Blume–Capel model on the strained honeycomb lattice, with J₁, J₂, J₃, h and D

The infinite strained honeycomb lattice has sites (0,0), (0,2), repeated with periods (1,3) and (−1,3), with metric R² = 4x² + y². Each site has a spin S = 0 or ±1, and H = Σ J SᵢSⱼ + Σ D Sᵢ² − Σ h Sᵢ, counting each pair once, with couplings labelled by symmetry class.

class | R² | example | pairs per site
1 | 4 | (0,0) to (0,2) | 1/2
2 | 5 | (1,−1) to (0,0) | 1
3 | 13 | (0,0) to (1,3) | 2

Bound the ground-state energy per site, E₀, for (J₁, J₂, J₃, h, D) = (3, 2, 1, 10, 3), (12, 7, 2, 17, 8), (−20, −13, 6, 4, 15) and (−6, −3, 3, 5, 5).

With spatial averages M = ⟨S⟩, Q = ⟨S²⟩ and C = ⟨SᵢSⱼ⟩, the energy per site is E = (1/2)J₁C₁ + J₂C₂ + 2J₃C₃ − hM + DQ. An inequality that holds in every state of a small cluster can be averaged over all the cluster's symmetry images. That makes it a linear constraint on these moments in any configuration, periodic or not. Below, a, b, c, … are the values on a cluster's sites, in order, and brackets give the classes of their pairs. Each step adds a constraint that the last optimum violates, and minimizes E again. The steps were picked from a wider search, with the final certificate known.

For (3, 2, 1, 10, 3), E = −10M + 3Q + (3/2)C₁ + 2C₂ + 2C₃. Term by term, E ≥ −31/2 at the moments (M, Q, C₁, C₂, C₃) = (1, 0, −1, −1, −1).
On the site a (0,0), the integer N = a has ⟨N⟩ = M and ⟨N²⟩ = Q, so N(N−1) ≥ 0 gives L₁ = −M + Q ≥ 0. It was −1 at the last optimum; now linear programming gives E ≥ −25/2 at (1, 1, −1, −1, −1).
On (1,−1), (0,0) [in class 2], (a+b−1)(a+b−2) ≥ 0 gives L₂ = 1 − 3M + Q + C₂ ≥ 0. It was −2; now E ≥ −17/2 at (1, 1, −1, 1, −1).
On (0,0), (0,2) [in class 1], (a+b−1)(a+b−2) ≥ 0 gives L₃ = 1 − 3M + Q + C₁ ≥ 0. It was −2; now E ≥ −35/6 at (1/3, 1, −1, −1, −1).
On (0,0), (1,3) [in class 3], (a+b)(a+b−1) ≥ 0 gives L₄ = −M + Q + C₃ ≥ 0. It was −1/3; now E ≥ −31/6 at (1/3, 1, −1, −1, −2/3).
On the sites of L₃, (a+b)(a+b−1) ≥ 0 gives L₅ = −M + Q + C₁ ≥ 0. It was −1/3; now E ≥ −19/4 at (1/2, 1, −1/2, −1/2, −1/2).
On the sites of L₂, −a − b + ab ≥ −1 in all 3² states, so L₆ = 1 − 2M + C₂ ≥ 0. It was −1/2; now E ≥ −15/4 at (1/2, 1, −1/2, 0, −1/2).
On the sites of L₄, −a − b + ab ≥ −1 in all 3² states, so L₇ = 1 − 2M + C₃ ≥ 0. It was −1/2; now E ≥ −7/2 at (1/2, 1/2, 0, 0, 0).
On the triangle a (1,−1), b (0,0), c (0,2) [bc in class 1; ab in 2; ac in 3], (a+b+c−1)(a+b+c−2) ≥ 0 gives L₈ = 2 − 9M + 3Q + 2C₁ + 2C₂ + 2C₃ ≥ 0. It was −1; now E ≥ −17/6 at (2/3, 2/3, 1/3, 1/3, 1/3).
The certificate is E + 17/6 = (5/6)L₁ + (1/6)L₃ + (2/3)L₆ + (2/3)L₇ + (2/3)L₈, in which no term is negative. From above, a search of periodic cells suggests S = 0 where y ≡ 0, 5 mod 9; otherwise S = +1 (6-site cell). Per cell SᵢSⱼ sums to 1 over 3, 2 over 6 and 4 over 12 pairs, which matches the optimum, so E₀ = −17/6.
Relative to the ordering energy (a uniformly random configuration’s energy minus this one’s), 2 + 17/6 = 29/6, the gap went 262%, 200%, 117%, 62%, 48%, 40%, 19%, 14%, 0, and dropping one constraint reopens it to 0.86% (L₁), 3.4% (L₃), 14% (L₇) or 14% (L₈). Dropping just L₆ costs nothing. For general couplings the multipliers are (h + 5D − 4J₁ − 2J₂ − 4J₃)/6 on L₁, (J₁ − 4J₂ − 8J₃ + 2h − 2D)/6 on L₃, (J₂ + h − J₁ − 4J₃ − D)/3 on L₆, (2J₃ + h − J₁ − 2J₂ − D)/3 on L₇ and (J₁ + 2J₂ + 4J₃ − h + D)/6 on L₈. Varying h alone, the proof holds for 19/2 ≤ h ≤ 14. Above 14 the structure is beaten by S = +1 everywhere, with moments (1, 1, 1, 1, 1).

For (12, 7, 2, 17, 8), E = −17M + 8Q + 6C₁ + 7C₂ + 4C₃. With L₁ to L₈, E ≥ −15/2 at (−1/6, 5/6, −1, −1, −1).
On the sites of L₈, (a+b+c)(a+b+c−1) ≥ 0 gives L₉ = −3M + 3Q + 2C₁ + 2C₂ + 2C₃ ≥ 0. It was −3; now E ≥ −4 at (1/3, 1/3, 0, −1/3, 1/3).
On the sites of L₂, (a+b)(a+b−1) ≥ 0 gives L₁₀ = −M + Q + C₂ ≥ 0. It was −1/3, but (1/3, 2/3, −1/3, −1/3, 1/6) still reaches −4.
On the sites of L₈, −3a − 5b − 3c + a² + 3b² + c² + 4ab + 2ac + 4bc ≥ −2 in all 3³ states, so L₁₁ = 2 − 11M + 5Q + 4C₁ + 4C₂ + 2C₃ ≥ 0. It was −2/3; now E ≥ −10/3 at (1/3, 2/3, 0, −1/3, −1/6).
The certificate is E + 10/3 = L₆ + (1/6)L₈ + (5/6)L₉ + L₁₁. Take S = −1 where y ≡ 0, 5 mod 9; otherwise S = +1 (6-site cell). Per cell SᵢSⱼ sums to −1 over 3, −2 over 6 and −4 over 12 pairs, and the moments are (1/3, 1, −1/3, −1/3, −1/3), so E₀ = −10/3.
Relative to the ordering energy, 16/3 + 10/3 = 26/3, the gap went 48%, 7.7%, 7.7%, 0, and dropping one constraint reopens it to 3.8% (L₆), 0.48% (L₈), 13% (L₉) or 7.7% (L₁₁). The simpler choice of S = +1 where y ≡ 2 mod 3; otherwise S = 0 (2-site cell) has moments (1/2, 1/2, 0, 0, 1/2), so the certificate's nonzero term is L₉ = 1, and it lies (5/6)·1 = 5/6 above the lower bound.

For (−20, −13, 6, 4, 15), E = −4M + 15Q − 10C₁ − 13C₂ + 12C₃. With L₁ to L₁₁, E ≥ −31 at (−1, 0, 1, 1, −1).
On the sites of L₈, (a−b+c)(a−b+c−1) ≥ 0 gives L₁₂ = −M + 3Q − 2C₁ − 2C₂ + 2C₃ ≥ 0. It was −5; now E ≥ −6 at (−1, 1/3, −1, 1, −1).
On the sites of L₈, (a−b+c)(a−b+c+1) ≥ 0 gives L₁₃ = M + 3Q − 2C₁ − 2C₂ + 2C₃ ≥ 0. It was −2; now E ≥ −5 at (0, 1, −1/2, 1, −1).
On the sites of L₈, a² + b² − 2ab + ac − bc ≥ 0 in all 3³ states, so L₁₄ = 2Q − C₁ − 2C₂ + C₃ ≥ 0. It was −1/2; now E ≥ −7/2 at (0, 1, 0, 1/2, −1).
On a (1,−1), b (0,0), c (0,2), d (1,3), add these lines, whose means follow the arrows:
  −(a + d) → −2M
  a² + b² + c² + d² → 4Q
  −3bc → −3C₁
  −2(ab + cd) → −4C₂
  2(ac + bd) → 4C₃
Over 3⁴ states the least sum is −1, so L₁₅ = 1 − 2M + 4Q − 3C₁ − 4C₂ + 4C₃ ≥ 0. It was −1; now E ≥ −7/4 at (0, 1/2, 0, 1/4, −1/2).
On the sites of L₈, a² + c² − ab + 2ac − bc ≥ 0 in all 3³ states, so L₁₆ = 2Q − C₁ − C₂ + 2C₃ ≥ 0. It was −1/4; now E ≥ −5/3 at (0, 2/3, 1/3, 1/3, −1/3).
The certificate is E + 5/3 = (7/6)L₁₂ + (1/2)L₁₃ + (4/3)L₁₄ + (5/3)L₁₅ + (1/3)L₁₆. Take S = −1 where y ≡ 0, 8 mod 9; S = +1 for 3, 5; otherwise S = 0 (6-site cell). Per cell SᵢSⱼ sums to 1 over 3, 2 over 6 and −4 over 12 pairs, which matches the optimum, so E₀ = −5/3.
Relative to the ordering energy, 10 + 5/3 = 35/3, the gap went 251%, 37%, 29%, 16%, 0.71%, 0, and dropping one constraint reopens it to 5.7% (L₁₂), 2.9% (L₁₃), 8.6% (L₁₄), 9.7% (L₁₅) or 0.71% (L₁₆). As M = −(1/2)L₁₂ + (1/2)L₁₃, any configuration within ε of E₀ has −(3/7)ε ≤ M ≤ ε.

For (−6, −3, 3, 5, 5), E = −5M + 5Q − 3C₁ − 3C₂ + 6C₃. With L₁ to L₁₆, E ≥ −2 at (1/4, 3/4, 1, −1/2, −1/2).
On a (1,−3), b (1,−1), c (0,0), d (0,2), e (1,3), add:
  −2(a + e) − 3c → −7M
  2c² + a² + b² + d² + e² → 6Q
  −2ab − 3cd → −5C₁
  −2de − 3bc → −5C₂
  3(ac + ce) + 2bd → 8C₃
Over 3⁵ states the least sum is −3, so L₁₇ = 3 − 7M + 6Q − 5C₁ − 5C₂ + 8C₃ ≥ 0. It was −3/4; now E ≥ −8/5 at (1/5, 3/5, 4/5, −2/5, −2/5).
The certificate is E + 8/5 = (6/5)L₄ + (1/15)L₁₂ + (1/5)L₁₆ + (8/15)L₁₇. Take S = −1 where y ≡ 0, 8 mod 15; S = +1 for 3, 5, 11, 12; otherwise S = 0 (10-site cell). Per cell SᵢSⱼ sums to 1 over 5, 2 over 10 and −8 over 20 pairs, and the moments are (1/5, 3/5, 1/5, 1/5, −2/5), so E₀ = −8/5.
Relative to the ordering energy, 10/3 + 8/5 = 74/15, the gap went 8.1%, 0, and dropping one constraint reopens it to 5.2% (L₄), 0.64% (L₁₂), 1.7% (L₁₆) or 8.1% (L₁₇). The simpler choice of S = +1 where y ≡ 0, 5 mod 6; otherwise S = 0 (4-site cell) has moments (1/2, 1/2, 0, 1/2, 0), so the certificate's nonzero term is L₁₆ = 1/2, and it lies (1/5)·(1/2) = 1/10 above the lower bound.

The searches whose results were kept took 0.4 s.